Casimir bounds for Cr₅Cu₃ as a 2×4 grid

Sites 1, 2, 7 are Cu²⁺ (s = 1/2); sites 3, 4, 5, 6, 8 are Cr³⁺ (s = 3/2). H = Σ J Sᵢ·Sⱼ over 10 bonds (model values, cm⁻¹):
J = 30 on 1–2
J = 20 on 1–5, 2–3, 2–6, 3–4, 3–7, 4–8, 5–6, 6–7, 7–8
Bound E₀, the lowest of its 8192 energies, by splitting H into solvable pieces.

Bounds are rounded outwards (lower ones down, upper ones up). Gaps, the slack and its shares come from the printed numbers.

If H is a sum of pieces, E₀ is at least the sum of their lowest eigenvalues. S(A) sums the spins on the sites A, so S(A)² = Σ s(s+1) + 2Σ Sᵢ·Sⱼ. Two such spins of sizes a and b, coupled to c (written a ⊗ b → c), have S(A)·S(B) = [c(c+1) − a(a+1) − b(b+1)]/2.

Minimizing each bond, E₀ ≥ −30×(1/2)×(1/2 + 1) − 6×20×(1/2)×(3/2 + 1) − 3×20×(3/2)×(3/2 + 1) = −397.5. That would need S₄·S(3,8) = −2×3.75 = −7.5, below its minimum −6.

A star is a site with some of its neighbours. A linear program shares the couplings among stars:
  20 S₂·S(1,3,6) ≥ −20×(1/2)×(7/2 + 1) = −45
  20 S₇·S(3,6,8) ≥ −20×(1/2)×(9/2 + 1) = −55
  20 S₄·S(3,8) ≥ −20×(3/2)×(3 + 1) = −120
  20 S₅·S(1,6) ≥ −20×(3/2)×(2 + 1) = −90
  10 S₁·S₂ ≥ −10×(1/2)×(1/2 + 1) = −7.5
Pairs in several pieces get their full J: 20 + 10 = 30 on 1–2. So E₀ ≥ −45 − 55 − 120 − 90 − 7.5 = −317.5. Bicliques such as S(1,6)·S(2,5) gain nothing.

Any state's mean energy bounds E₀ from above. A collinear state with 2, 4, 5, 7 down satisfies every bond and gives −3×45 − 6×15 − 7.5 = −232.5. In a coupled state Sᵢ acts as gᵢS(A) (projection theorem), with g = 1 at first. Joining A to B adds the energy K times the product S(A)·S(B), where K = Σ J gᵢgⱼ over the bonds between them:
  Align S(2,5) to 2: g = 1/4 for s = 1/2 and 3/4 for s = 3/2.
  Align S(3,8) to 3: g = 1/2.
  S(3,8) with S₄, 3 ⊗ 3/2 → 3/2: product (3.75 − 12 − 3.75)/2 = −6, K = 2×20×(1/2) = 20, energy −120; g scales by (12 − 6)/3.75 = 8/5 and −3/5.
  S(3,4,8) with S₆, 3/2 ⊗ 3/2 → 3: product (12 − 3.75 − 3.75)/2 = 2.25, K = 0, energy 0; g scales by 1/2 and 1/2.
  S(3,4,6,8) with S₇, 3 ⊗ 1/2 → 5/2: product (8.75 − 12 − 0.75)/2 = −2, K = 2×20×(2/5) + 20×(1/2) = 26, energy −52; g scales by (12 − 2)/8.75 = 8/7 and −1/7.
  S₁ with S(3,4,6,7,8), 1/2 ⊗ 5/2 → 3: product (12 − 0.75 − 8.75)/2 = 1.25, K = 0, energy 0; g scales by (0.75 + 1.25)/12 = 1/6 and 5/6.
  S(1,3,4,6,7,8) with S(2,5), 3 ⊗ 2 → 1: product (2 − 12 − 6)/2 = −8, K = 30×(1/6)×(1/4) + 20×(1/6)×(3/4) + 20×(1/4)×(8/21) + 20×(1/4)×(10/21) + 20×(10/21)×(3/4) = 425/28, energy −850/7.
So E₀ ≤ −120 − 52 − 850/7 = −2054/7, with S = 1.

method | certified E₀ | relative gap to −303.67
10 bonds | ≥ −397.50 | 31%
+ 20 stars | ≥ −317.50 | 4.6%
+ 3 bicliques | ≥ −317.50 | 4.6%
+ mixtures of S(A)², S(B)², S(A)·S(B) (0.3 s) | ≥ −317.50 | 4.6%
SDP, ⟨O†O⟩ ≥ 0 for O linear in the spins (28 moments, <0.1 s) | ≥ −448.75 | 48%
SDP, O quadratic (353 moments, 0.2 s) | ≥ −304.61 | 0.31%
collinear | ≤ −232.50 | 23%
coupled | ≤ −293.42 | 3.4%
diagonalization (blocks ≤ 260, 0.1 s) | −303.68 to −303.67 | 0

Uncertified ⟨Sᵢ·Sⱼ⟩ in the ground state (coupled state in brackets): −0.35 (−0.33) on 1–2, −1.09 (−1.00) on 1–5, −0.85 (−0.76) on 2–3, −0.90 (−0.95) on 2–6, −2.92 (−3.00) on 3–4, −0.92 (−0.80) on 3–7, −3.04 (−3.00) on 4–8, −3.26 (−2.86) on 5–6, −0.76 (−1.00) on 6–7, −0.92 (−0.80) on 7–8. The last split's slack, −303.67 + 317.5 = 13.83, divides among its pieces by how far their means in that state (from unrounded correlations) exceed their minima:
piece | mean | minimum | share
10 S₁·S₂ | −3.5 | −7.5 | 29%
20 S₇·S(3,6,8) | −51.9 | −55 | 22%
20 S₅·S(1,6) | −87.0 | −90 | 22%
20 S₂·S(1,3,6) | −42.16 | −45 | 21%
20 S₄·S(3,8) | −119.07 | −120 | 7%
Rounding makes the shares total 101%.

Diagonalization finds S = 1 for the ground state. It puts other total spins, led by 2, above −282.21, so at least 21.46 cm⁻¹ higher.